Three Coulomb attractions of strengths 1, 6 and 4 between masses 1, 3 and 3

In the 3D continuum (ħ = 1), three particles with masses 1, 3 and 3 have
H = p₁²/2 + p₂²/6 + p₃²/6 − 1/r₁₂ − 6/r₁₃ − 4/r₂₃.
E is the bottom of the spectrum at zero total momentum, with no exchange symmetry imposed.

Final and intermediate bounds are rounded outwards (lower ones down, upper ones up), with their coefficients rounded in the safe direction and the minima after the result to the nearest. Gaps come from the printed bounds.

1. Pairs. If the momentum k is conjugate to a separation r, then ak² − g/r is a hydrogen atom, so at least −g²/(4a). A sum of such terms is at least the sum of their minima. If each particle splits its kinetic energy equally among its pairs, they get a = 1/3, 1/3, 1/6, and E ≥ −(1/(1/3) + 36/(1/3) + 16/(1/6))/4 = −51.75.

2. Pairs at zero total momentum. Each of these momenta is conjugate to its pair's separation, and is squared using p₁ + p₂ + p₃ = 0:
k₁₂ = 2p₁/3 − p₂/3, k₁₂² = 2p₁²/3 + p₂²/3 − 2p₃²/9
k₁₃ = 5p₁/6 − p₃/6, k₁₃² = 5p₁²/6 − 5p₂²/36 + p₃²/6
k₂₃ = 0.7p₂ − 0.3p₃, k₂₃² = −0.21p₁² + 0.7p₂² + 0.3p₃²
The kinetic energy is at least 0.106k₁₂² + 0.592k₁₃² + 0.305k₂₃², term by term:
p₁²: (2/3)·0.106 + (5/6)·0.592 − 0.21·0.305 ≤ 1/2
p₂²: (1/3)·0.106 − (5/36)·0.592 + 0.7·0.305 ≤ 1/6
p₃²: −(2/9)·0.106 + (1/6)·0.592 + 0.3·0.305 ≤ 1/6
So E ≥ −(1/0.106 + 36/0.592 + 16/0.305)/4 ≥ −30.68.

3. Local energy. The positive ψ = exp(−3r₁₂/4 − 9r₁₃/2 − 6r₂₃) cancels every 1/r, and by Barta's inequality E is at least the least value of
Hψ/ψ = −3/8 − 27/2 − 12 − (27/8)·cos θ₁ − (3/2)·cos θ₂ − 9·cos θ₃,
where θᵢ is the triangle's angle at i. With unit vectors eᵢ along the opposite sides, taken round the triangle, Σ wᵢ cos θᵢ = w₁w₂w₃(Σ 1/wᵢ² − |Σ eᵢ/wᵢ|²)/2. Here that vector's length is at least 2/3 − 1/9 − 8/27 ≥ 0, so the cosine terms are largest on a line with particle 2 in the middle, where they give 9 + 27/8 − 3/2 = 87/8. So E ≥ −36.75.

4. A trial state. Any state's mean energy bounds E from above. Put r₁₂ = x + y, r₁₃ = x + z, r₂₃ = y + z, with volume r₁₂r₁₃r₂₃ dx dy dz. For the weight exp(−αx − βy − γz), let Π = αβγ. In units of 1/Π³, the overlap (the integral of 1) is 2(α + β + γ)(αβ + αγ + βγ) − 4Π, and the integral of 1/r₁₂ is 2α²β² + (α + β + γ)Π. By parts, ψ = e^(−F) has ⟨p²⟩ = ⟨∇²F⟩/2. Take ψ = exp(−r₁₂ − 5r₁₃/2 − 7r₂₃/2).
ψ² has (α, β, γ) = (7, 9, 12), Π = 756 and overlap 2·28·255 − 4·756 = 11256. 1/r₁₂ gives 2·63² + 21168 = 29106, 1/r₁₃ gives 2·84² + 21168 = 35280 and 1/r₂₃ gives 2·108² + 21168 = 44496.
Then p₁² gives 29106 + (5/2)·35280 = 117306, p₂² gives 29106 + (7/2)·44496 = 184842 and p₃² gives (5/2)·35280 + (7/2)·44496 = 243936. The kinetic energy is (1/2)·117306 + (1/6)·184842 + (1/6)·243936 = 130116 and the net attraction is 29106 + 6·35280 + 4·44496 = 418770.
Multiplying the exponents by λ gives ⟨H⟩ ≤ 11.560λ² − 37.204λ. At λ ≈ 1.609, E ≤ −37.204²/(4·11.560) ≤ −29.93.

Result: −30.68 ≤ E ≤ −29.93. Relative to the trial state's total binding, 29.93, the gaps are 72.9% (equal shares), 2.5% (tuned shares) and 22.8% (local energy). A large basis gives −30.03 (uncertified), 0.65 above the lower bound and 0.1 below the upper.

In the trial state at λ = 1.609, ⟨p₁²⟩ ≈ 26.980, ⟨p₂²⟩ ≈ 42.514 and ⟨p₃²⟩ ≈ 56.105. The pair terms of step 2 then average:
12: 0.106·19.690 − 4.1606 ≈ −2.07, against the minimum −2.36
13: 0.592·25.929 − 6·5.0431 ≈ −14.91, against the minimum −15.20
23: 0.305·40.926 − 4·6.3605 ≈ −12.96, against the minimum −13.11

Second case. Three particles with masses 1, 3 and 3 have
H = p₁²/2 + p₂²/6 + p₃²/6 − 2/r₁₂ − 3/r₁₃ − 4/r₂₃.

1. Pairs. If each particle splits its kinetic energy equally among its pairs, they get a = 1/3, 1/3, 1/6, and E ≥ −(4/(1/3) + 9/(1/3) + 16/(1/6))/4 = −33.75.

2. Pairs at zero total momentum.
k₁₂ = 0.8p₁ − p₂/5, k₁₂² = 0.8p₁² + p₂²/5 − 0.16p₃²
k₁₃ = 5p₁/6 − p₃/6, k₁₃² = 5p₁²/6 − 5p₂²/36 + p₃²/6
k₂₃ = 0.54p₂ − 0.46p₃, k₂₃² = −0.2484p₁² + 0.54p₂² + 0.46p₃²
The kinetic energy is at least 0.285k₁₂² + 0.418k₁₃² + 0.31k₂₃², term by term:
p₁²: 0.8·0.285 + (5/6)·0.418 − 0.2484·0.31 ≤ 1/2
p₂²: 0.2·0.285 − (5/36)·0.418 + 0.54·0.31 ≤ 1/6
p₃²: −0.16·0.285 + (1/6)·0.418 + 0.46·0.31 = 1/6
So E ≥ −(4/0.285 + 9/0.418 + 16/0.31)/4 ≥ −21.80.

3. Local energy. The positive ψ = exp(−3r₁₂/2 − 9r₁₃/4 − 6r₂₃) cancels every 1/r, and by Barta's inequality E is at least the least value of
Hψ/ψ = −3/2 − 27/8 − 12 − (27/8)·cos θ₁ − 3·cos θ₂ − (9/2)·cos θ₃,
where θᵢ is the triangle's angle at i. Dropping the square leaves ((9/2)·(27/8)/3 + (9/2)·3/(27/8) + (27/8)·3/(9/2))/2 = 181/32. So E ≥ −22.54.

4. A trial state. Take ψ = exp(−3r₁₂/2 − 2r₁₃ − 11r₂₃/2).
ψ² has (α, β, γ) = (7, 14, 15), Π = 1470 and overlap 2·36·413 − 4·1470 = 23856. 1/r₁₂ gives 2·98² + 52920 = 72128, 1/r₁₃ gives 2·105² + 52920 = 74970 and 1/r₂₃ gives 2·210² + 52920 = 141120.
Then p₁² gives (3/2)·72128 + 2·74970 = 258132, p₂² gives (3/2)·72128 + (11/2)·141120 = 884352 and p₃² gives 2·74970 + (11/2)·141120 = 926100. The kinetic energy is (1/2)·258132 + (1/6)·884352 + (1/6)·926100 = 430808 and the net attraction is 2·72128 + 3·74970 + 4·141120 = 933646.
Multiplying the exponents by λ gives ⟨H⟩ ≤ 18.059λ² − 39.136λ. At λ ≈ 1.084, E ≤ −39.136²/(4·18.059) ≤ −21.20.

Result: −21.80 ≤ E ≤ −21.20. Relative to the trial state's total binding, 21.20, the gaps are 59.2% (equal shares), 2.8% (tuned shares) and 6.3% (local energy). A large basis gives −21.22 (uncertified).

Since ⟨k²⟩ ≥ ⟨1/r⟩², step 2 also shows that the true ground state has Σ a(⟨1/r⟩ − g/(2a))² ≤ 21.80 − 21.20 = 0.6. Hence
⟨1/r₁₂⟩ lies within √(0.6/0.285) of 2/(2·0.285), so between 2.05 and 4.96; the trial state has 3.28.
⟨1/r₁₃⟩ lies within √(0.6/0.418) of 3/(2·0.418), so between 2.39 and 4.79; the trial state has 3.41.
⟨1/r₂₃⟩ lies within √(0.6/0.31) of 4/(2·0.31), so between 5.06 and 7.85; the trial state has 6.41.